A moment bootstrap for the Hubbard model with correlated hopping on the triangular bilayer at n = 5/4

Spin-½ electrons move on an infinite two-dimensional lattice with sites A and B in each cell. Each cell's bonds, with the far end's cell offset in brackets, are of two types:
  α: A–A(1,0), B–B(1,0), A–A(0,1), B–B(0,1), A–A(1,1), B–B(1,1), with t = 1, κ = 0.4
  β (between the layers): A–B, with t = 1.5, κ = 0.6
Each site has seven bonds.

  H = Σ_bonds [−t T_ij + κ(X_ij + X_ji)] + Σ_sites U d_i,

with T_ij = Σ_σ (c†_iσ c_jσ + h.c.), n_i = n_i↑ + n_i↓, d_i = n_i↑ n_i↓ and X_ij = Σ_σ (c†_iσ c_jσ + h.c.) n_i,−σ. Here U = 8. There are n = 5/4 electrons per site, or 5/2 per cell, and e is the ground-state energy per site. Which families of operators raise the lower bound on e most?

Bounds on e are rounded outwards (lower ones down, upper ones up). Gaps and percentages come from the rounded bounds.

For any operators O_a, the matrix ⟨O_a† O_b⟩ is positive semidefinite. The expectation values (moments) of a ground state averaged over the symmetries of H obey this. So the least energy of all symmetric moments that do, and that have the given density, is a lower bound, which a sum of squares certifies. Sites are named by position, so B10 is site B of cell (1,0). The equation of motion
  [c↑(A11), H] = −[c↑(A00) + c↑(A01) + c↑(A10) + c↑(A12) + c↑(A21) + c↑(A22)] + 0.4 n↓(A00) c↑(A00) + 0.4 n↓(A01) c↑(A01) + 0.4 n↓(A10) c↑(A10) + 8 n↓(A11) c↑(A11) − 1.5 c↑(B11) + 0.6 n↓(B11) c↑(B11) + 0.4 n↓(A12) c↑(A12) + 0.4 n↓(A21) c↑(A21) + 0.4 n↓(A22) c↑(A22) + 0.4 [c†↓(A00) + c†↓(A01) + c†↓(A10) + c†↓(A12) + c†↓(A21) + c†↓(A22)] c↓(A11) c↑(A11) + 0.2 n(A11) [c↑(A00) + c↑(A01) + c↑(A10) + c↑(A12) + c↑(A21) + c↑(A22)] − 0.4(S(A11)·σ [c(A00) + c(A01) + c(A10) + c(A12) + c(A21) + c(A22)])↑ + 0.6 c†↓(B11) c↓(A11) c↑(A11) + 0.3 n(A11) c↑(B11) − 0.6(S(A11)·σ c(B11))↑
suggests which O to try, with S_i the spin at i and σ the Pauli matrices.

Positive density matrices on single bonds, kept throughout, give e ≥ −0.1934. At that optimum the amplitudes g = ⟨c†_i↑ c_j↑⟩ around a site have Σg² = 7 × 0.3427² ≈ 0.822, above Pauli's limit ⟨n↑⟩(1 − ⟨n↑⟩) = 0.625 × 0.375 ≈ 0.234. Operators are taken from windows: those of radius 0 to 2, counted in bonds, around the site A00 hold 1, 8 and 26 sites. Taking as O every c_i and c†_i in the largest window gives 0.5984. That optimum has Σg² = 6 × 0.1295² + 0.2405² ≈ 0.158. The site is empty, spin up, spin down or doubly occupied with probabilities 0.0473, 0.3277, 0.3277 and 0.2973, for which Cauchy–Schwarz allows 0.3277(√0.0473 + √0.2973)² ≈ 0.191. Adding b_iσ = (2n_i,−σ − 1)c_iσ gives 1.3787. With windows of radius 0, 1 and 2 this bound is −0.1934, 1.1713 and 1.3787.

Upper bounds come from trial states. Uncorrelated sites, filled at random so as to minimize just the on-site terms, have energy 2. A Hartree–Fock state in a tripled cell (local spins up to 0.34, hardly any net spin) gives e ≤ 1.6965. Separate strips holding 5/7 of the bonds, in matrix-product states of bond dimension 120, give e ≤ 1.6255. A gap is the distance from a lower bound to 1.6255, relative to the energy 2 − 1.6255 = 0.3745 gained over the uncorrelated sites.

Each round now tries every remaining family and keeps the best. One-site operators fill the window of radius 2, and the others that of radius 1, which has 13 bonds. Here a pair i, j is a bond; l is two bonds from i; ñ_i = n_i − 1. Adjoints and all spin components are included. The 4-site ρ is the density matrix of the sites A00 B00 A01 B01. A ground state also has ⟨[H, O]⟩ = 0, which is tried for number-conserving O of low degree whose equation needs no new moments. Each entry is the rise of the rounded lower bound, in percent of the distance 0.2468 from 1.3787 to the upper bound, and 0 stands for anything under 0.05.
family | new moments at first | round 1 | round 2 | round 3 | round 4 | round 5 | round 6
{n_i, n_i², S_i, c†_i c_j} | 126 | 0.3 | 0 | 0 | 0.2 | 0 | 0
{c_i c_i, c_i c_j} | 46 | 0 | 0 | 0 | 0 | 0 | 0
ñ_i c_j | 90 | 19.2 | 1.5 | 0.6 | 0.9 | 0.4 | kept
S_i c_j | 102 | 37.1 | kept | kept | kept | kept | kept
c†_i c_j c_j | 90 | 2.1 | 0.4 | 0.2 | 0.1 | 0.1 | 0.1
S_i S_j | 20 | 0 | 0 | 0 | 0 | 0 | 0
S_i b_j | 102 | 24.1 | 4.2 | kept | kept | kept | kept
ñ_i b_j | 90 | 15.8 | 0.6 | 0.4 | 0.6 | 0.2 | 0.2
c_i c_l | 33 | 0 | 0 | 0 | 0 | 0 | 0
S_i c_l | 159 | 4.1 | 1.4 | 1.5 | kept | kept | kept
4-site ρ | 275 | 3.6 | 0.7 | 1.0 | 1.1 | kept | kept
⟨[H, O]⟩ = 0 | 0 | no equations | no equations | no equations | no equations | 0.1 | 0.1
Most of what S_i b_j offered in round 1 is also supplied by S_i c_j. Most of what ñ_i c_j offered in round 1 is also supplied by S_i c_j.

In the ladder each row adds to those above it. The last columns are some uncertified means at one optimum. Sums and limits use their unrounded values.
added | moments | largest matrix | seconds for this solve alone | lower bound | gap | d_i | T_ij on α | X_ij on α | T_ij on β | X_ij on β | Σg² | its Cauchy–Schwarz limit
bonds only | 18 | 4 | <0.1 | −0.1934 | 486% | 0.361 | 1.371 | 0.685 | 1.371 | 0.685 | 0.822 | 0.230
c_i | 30 | 26 | <0.1 | 0.5984 | 274% | 0.297 | 0.518 | 0.089 | 0.962 | 0.469 | 0.158 | 0.191
b_i | 54 | 52 | 0.1 | 1.3787 | 66% | 0.299 | 0.355 | 0.172 | 0.778 | 0.367 | 0.085 | 0.193
S_i c_j | 156 | 78 | 0.3 | 1.4702 | 41% | 0.280 | 0.393 | 0.286 | 0.888 | 0.644 | 0.107 | 0.170
S_i b_j | 289 | 104 | 0.9 | 1.4806 | 39% | 0.280 | 0.399 | 0.300 | 0.869 | 0.612 | 0.107 | 0.171
S_i c_l | 514 | 134 | 3 | 1.4843 | 38% | 0.281 | 0.397 | 0.297 | 0.862 | 0.606 | 0.106 | 0.171
4-site ρ | 761 | 134 | 4 | 1.4869 | 37% | 0.281 | 0.404 | 0.304 | 0.840 | 0.592 | 0.105 | 0.171
ñ_i c_j | 916 | 160 | 5 | 1.4878 | 37% | 0.280 | 0.405 | 0.306 | 0.836 | 0.589 | 0.105 | 0.171
ñ_i b_j | 1073 | 186 | 8 | 1.4884 | 37% | 0.280 | 0.406 | 0.307 | 0.836 | 0.587 | 0.105 | 0.171
all the others at once | 1452 | 212 | 13 | 1.4894 | 36% | 0.282 | 0.411 | 0.309 | 0.848 | 0.594 | 0.108 | 0.173
A spin with seven neighbours has Σ_j S_i·S_j ≥ −2.25. In the row 'b_i', a site holds a spin with probability 0.651, which allows −1.465, yet the sum is −1.920. The later rows respect this to 0.01.

From the bound 1.4884 after round 6, leaving out c_i costs 0.2064; b_i costs 0.1493; S_i c_j costs 0.0196; S_i b_j costs 0.0084; S_i c_l costs 0.0034; ñ_i c_j costs 0.0011; 4-site ρ costs 0.0007; ñ_i b_j costs 0.0006.

The gap 0.1361 of the best bound splits among the terms of H by the difference of their uncertified means:
term | coefficient per site | mean in the bound | in the best trial state | part of the gap
d_i | 8 | 0.28242 | 0.27360 | −0.071
T_ij on α bonds | −3 | 0.41064 | 0.22367 | 0.561
X_ij on α bonds | 2.4 | 0.30902 | 0.18107 | −0.307
T_ij on β bonds | −0.75 | 0.84805 | 0.99738 | −0.112
X_ij on β bonds | 0.6 | 0.59393 | 0.70184 | 0.065

Result: 1.4894 ≤ e ≤ 1.6255, a gap of 36%. The best mean-field energy found, 1.6965, is too high by 0.0710 to 0.2071.